Heat-bath dynamics of a solid-on-solid interface between two walls

Each site of an infinite chain has a height from 0 to 3. There may be no step of size 2 and no step of size 3. A configuration's weight has a factor 2 for each step of size 1 and 2 for each site of height 0. At rate 1 each site is redrawn given all the others. Bound the generator's gap Δ in equilibrium.

All bounds are rounded outwards (lower ones down, upper ones up). The percentage width comes from the printed bounds, as does the percentage after “at least”, which is rounded down.

Minus the generator is H = Σhᵢ, with projectors hᵢ = 1 − (conditional average over site i). In each context, with a dot for that site, the odds of 0:1:2:3 are
1:2:0:0 in 0·0
2:1:0:0 in 0·1 1·0
8:1:4:0 in 1·1
0:1:1:0 in 1·2 2·1
0:4:1:4 in 2·2
0:0:1:1 in 2·3 3·2
0:0:4:1 in 3·3
Elsewhere its value is forced.
The moves connect all fillings of 3 or more sites, so only constants are invariant.

H² is H plus anticommutators, and only nearby ones can be negative. They obey {hᵢ,hⱼ} ≥ −c(hᵢ + hⱼ), with c the largest canonical correlation below 1 between the two sites, given the rest. The leading cases, one for each nonzero value:
context | joint weights | c²
0··0 | [[1,2,0,0], [2,1,0,0], [0,0,0,0], [0,0,0,0]] | 3²/(3·3·3·3) = 1/9
0··1 | [[4,2,0,0], [8,1,4,0], [0,0,0,0], [0,0,0,0]] | 22/117
0··2 | [[0,2,0,0], [0,1,1,0], [0,0,0,0], [0,0,0,0]] | 2²/(2·2·3·1) = 1/3
1··1 | [[16,8,0,0], [8,1,4,0], [0,4,4,0], [0,0,0,0]] | 6084x² − 2545x + 196 = 0, x = 0.317
1··2 | [[0,8,0,0], [0,1,1,0], [0,4,1,4], [0,0,0,0]] | 468x² − 253x + 32 = 0, x = 0.339
1··3 | [[0,0,0,0], [0,0,1,0], [0,0,1,1], [0,0,0,0]] | 1²/(1·2·2·1) = 1/4
2··3 | [[0,0,0,0], [0,0,4,0], [0,0,1,1], [0,0,4,1]] | 37/180
3··3 | [[0,0,0,0], [0,0,0,0], [0,0,4,4], [0,0,4,1]] | 12²/(8·5·8·5) = 9/100
So c ≤ 0.583: H² ≥ (1 − 2c)H has coefficient −0.166 and fails.

The transfer matrix on 0, 1, 2, 3 is [[2,2,0,0], [4,1,2,0], [0,2,1,2], [0,0,2,1]]. From (x − 5)(x³ − 7x − 2) = 0 its top eigenvalue is 5, with left vector (4, 3, 2, 1) and right (2, 3, 2, 1). So P(00) = 8/55, P(01) = 12/55, P(10) = 12/55, P(11) = 9/110, P(12) = 6/55, P(21) = 6/55, P(22) = 2/55, P(23) = 2/55, P(32) = 2/55, P(33) = 1/110.

Upper bounds. A test function Σₓe^(ikx)uₓ gives Δ ≤ f/S, its Dirichlet form over its variance, per site. Below, [w] is 1 where the string w occurs and 0 elsewhere. For u = height at k = 0, f sums probability × rate × |change|² over one direction of each move that contributes: 0(1→0)0 32/275 × 1/3 × 1; 0(1→0)1 12/275 × 2/3 × 1; 1(1→0)0 12/275 × 2/3 × 1; 1(1→0)1 9/550 × 8/13 × 1; 1(2→0)1 18/275 × 8/13 × 4; 1(2→1)1 18/275 × 1/13 × 1; 1(2→1)2 6/275 × 1/2 × 1; 2(2→1)1 6/275 × 1/2 × 1; 2(2→1)2 2/275 × 4/9 × 1; 2(3→1)2 8/275 × 4/9 × 4; 2(3→2)2 8/275 × 1/9 × 1; 2(3→2)3 2/275 × 1/2 × 1; 3(3→2)2 2/275 × 1/2 × 1; 3(3→2)3 1/550 × 4/5 × 1. S is the Fourier sum of the covariances at all distances. The best few distinct bounds from each length of string, with k the best multiple of π/2 or π/3 for each u:
u | mean | covariance at distance 0, 1, … | k | S | f | Δ ≤
height | 10/11 | 87/121, 43/121, 127/605 | 0 | 3138/1331 | 0.362 | 0.154
[0] − [2] | 2/11 | 62/121, 18/121, 274/3025 | 0 | 1618/1331 | 0.310 | 0.256
[0] − [3] | 7/22 | 149/484, 129/2420, 997/12100 | 0 | 1883/2662 | 0.172 | 0.244
[1] − [2] | 5/22 | 261/484, −367/2420, 337/2420 | π | 661/506 | 0.2926 | 0.224
[01] | 12/55 | 516/3025, −144/3025, 336/15125 | π | 2148/6325 | 0.2055 | 0.606
[23] | 2/55 | 106/3025, −4/3025, 68/15125 | 0 | 0.0480 | 218/12375 | 0.368
Optimizing u on 2, 3, 4, 5 sites (6, 16, 42, 110 parameters, 0.06 s) gives Δ ≤ 0.133, 0.121, 0.119, 0.118 at k = 0.

Lower bounds. Let εₘ be the least nonzero level of m consecutive terms with the worst fixed boundary. Terms more than 1 apart commute, so their products are ≥ 0, and ‖h‖ ≤ 1. Squaring the block and adding its translates, as Knabe did, then gives Δ ≥ (mεₘ − 1)/(m − 1), which no length below makes positive. Gosset and Mozgunov's weights j(m + 1 − j) on the terms give (28/27)(ε₆ − 3/28) at m = 6. A semidefinite program also finds a γ for which H² − γH splits into positive m-term pieces and positive distant products, so Δ ≥ γ.
m | largest matrix | εₘ ≥ | that boundary | Gosset–Mozgunov | unknowns in the program | γ | seconds
2 | 7 | 0.4179 | 1…2 | none | 14 | fails (≈ −0.15) | 0.03
3 | 18 | 0.2209 | 1…2 | none | 136 | fails (≈ −0.079) | 0.06
4 | 46 | 0.1737 | 2…2 | none | 1038 | 0.0722 | 0.6
5 | 119 | 0.1607 | 2…2 | 0.0195 | 7392 | 0.104 | 47
6 | 309 | 0.1394 | 2…2 | 0.0334 | – | not run | 0.3

So 0.104 ≤ Δ ≤ 0.118, a width of 12% of the upper bound. The level ε₆ exceeds Δ by at least 18%.